Lower bounds from smaller clusters, for charges (−1, −1, −1, +4, −1) of masses (10, 1.5, 1.5, 1, 1)

Five point charges move in continuous three-dimensional space, with H = Σ pᵢ²/2mᵢ + Σᵢ<ⱼ qᵢqⱼ/rᵢⱼ and ħ = 1. Particles 1 to 5 have charges −1, −1, −1, +4, −1 and masses 10, 1.5, 1.5, 1, 1. E is the bottom of the spectrum, at zero total momentum, with identical particles symmetric in space. Labels such as 14 name groups of particles. Bound E by splitting H.

Bounds are rounded outwards (lower ones down, upper ones up), with each ν in the sums over pairs rounded down. Gaps, and percentages of them, come from the printed numbers.

If H is split into pieces, E is at least the sum of their ground energies. An attraction −g/r with kinetic energy νk²/2, where the momentum k is conjugate to the separation, has the ground energy −g²/(2ν). An isolated pair has ν = 1/mᵢ + 1/mⱼ:
attracting pairs | g | ν | energy alone
14 | 4 | 1.1 | −80/11
24, 34 | 4 | 5/3 | −4.8
45 | 4 | 2 | −4

Drop the repulsions (12, 13, 15, 23, 25, 35) and divide each particle's kinetic energy equally among its attractions. Rounded down, the pairs get ν₁₄ = 0.35; ν₂₄ = ν₃₄ = 11/12; ν₄₅ = 1.25, so E ≥ −½[16/0.35 + 2 × 16/(11/12) + 16/1.25] ≥ −46.712. Better, particle 4 gives 0.71 to 14, 0.14 to 24 and 0.15 to 34. Then ν₁₄ = 0.81; ν₂₄ = 0.8066; ν₃₄ = 0.8166; ν₄₅ = 1, and E ≥ −½[16/0.81 + 16/0.8066 + 16/0.8166 + 16/1] ≥ −37.592.

At zero total momentum p₁ can be eliminated, and any combination Σcₙpₙ with cⱼ − cᵢ = 1 (and c₁ = 0) is conjugate to the separation of i and j. A semidefinite program picks
k₁₄ = 0.4p₂ + 0.4p₃ + p₄ + 0.385p₅, ν₁₄ = 0.844
k₂₄ = −0.716p₂ + 0.02p₃ + 0.284p₄ + 0.015p₅, ν₂₄ = 1.227
k₃₄ = 0.02p₂ − 0.716p₃ + 0.284p₄ + 0.015p₅, ν₃₄ = 1.227
k₄₅ = −0.015p₂ − 0.015p₃ − 0.195p₄ + 0.805p₅, ν₄₅ = 1.5
To three decimals, Σνk² is 0.765p₂² + 0.765p₃² + 1.099p₄² + 1.098p₅² + 0.2p₂·p₃ + 0.199p₂·p₄ + 0.198p₂·p₅ + 0.199p₃·p₄ + 0.198p₃·p₅ + 0.2p₄·p₅, and twice the kinetic energy is 0.767p₂² + 0.767p₃² + 1.1p₄² + 1.1p₅² + 0.2p₂·p₃ + 0.2p₂·p₄ + 0.2p₂·p₅ + 0.2p₃·p₄ + 0.2p₃·p₅ + 0.2p₄·p₅. Unrounded, the latter minus the former is positive semidefinite. So E ≥ −½[16/0.844 + 2 × 16/1.227 + 16/1.5] ≥ −27.852.

A triple can also keep part of a repulsion. Each takes a positive part of the kinetic form, which fixes its three ν (rounded here, with their shares of the isolated values; the rest of each is spent in triples that lack that pair). Its energy is at least inf (hφ)/φ for its Hamiltonian h and any φ > 0 (Barta). Here log φ is a polynomial of 255 terms in compactified distances, and Bernstein expansions verify the infimum. With optimized shares:
124 (and likewise 134): potential −1.56/r₁₄ − 1.8/r₂₄ + 1/r₁₂, with ν₁₄ = 0.4009 (36%), ν₂₄ = 0.6830 (41%), ν₁₂ = 0.1937 (25%). Its pair 14 alone would have −3.035, and the triple is above −4.0950.
145: potential −0.88/r₁₄ − 1.48/r₄₅ + 1/r₁₅, with ν₁₄ = 0.2180 (20%), ν₄₅ = 0.6117 (31%), ν₁₅ = 0.2241 (20%). Its pair 45 alone would have −1.790, and the triple is above −2.2163.
234: potential −1.2/r₂₄ − 1.2/r₃₄ + 1/r₂₃, with ν₂₄ = 0.4200 (25%), ν₃₄ = 0.4200 (25%), ν₂₃ = 0.2570 (19%). Its pair 24 alone would have −1.714, and the triple is above −2.0403.
245 (and likewise 345): potential −1/r₂₄ − 1.26/r₄₅ + 1/r₂₅, with ν₂₄ = 0.3612 (22%), ν₄₅ = 0.5397 (27%), ν₂₅ = 0.3552 (21%). Its pair 45 alone would have −1.471, and the triple is above −1.6273.
So E ≥ −2 × 4.0950 − 2.2163 − 2.0403 − 2 × 1.6273 ≥ −15.702.

From above, 300 correlated Gaussians give E ≤ −14.896, in ball arithmetic. Relative to that energy:
pieces | E ≥ | gap | seconds
pairs, equal shares | −46.712 | 214% | –
pairs, tuned shares | −37.592 | 152% | –
pairs, mixed momenta | −27.852 | 87% | 0.03
triples | −15.702 | 5.4% | 95
Thus −15.702 ≤ E ≤ −14.896, from the row for triples. Triples close 94% of the gap that pairs leave.

The rest is uncertified. The triples' own trial energies add up to −15.645, so up to about 7.1% of their gap comes from bounding them, and the rest from the splitting. With the repulsions dropped, the best triples would give about −27.2. In the Gaussian state the repulsion is 3.92 (12, 13), 1.34 (15), 1.39 (23) and 2.10 (25, 35), or 68% of the pairs' gap of 12.956. Each triple's mean in that state exceeds its bound. The last column is the loss, relative to |E|, of the best splitting without that triple and its copies.
triple | mean | excess, over all copies | loss without it
124 (×2) | −3.9476 | 0.2948 | 31%
145 | −2.0920 | 0.1243 | 11%
234 | −1.8939 | 0.1464 | 9.6%
245 (×2) | −1.5080 | 0.2386 | 16%

The relaxations' optimal ⟨1/r⟩, beside the Gaussian state's:
pairs | coupling | pairs' optimum | triples' optimum | Gaussians
12, 13 | +1 | dropped | 1.9 | 1.96
14 | −4 | 4.74 | 3.9 | 3.86
15 | +1 | dropped | 1.3 | 1.34
23 | +1 | dropped | 1.2 | 1.39
24, 34 | −4 | 3.26 | 2.2 | 2.17
25, 35 | +1 | dropped | 0.96 | 1.05
45 | −4 | 2.67 | 1.6 | 1.43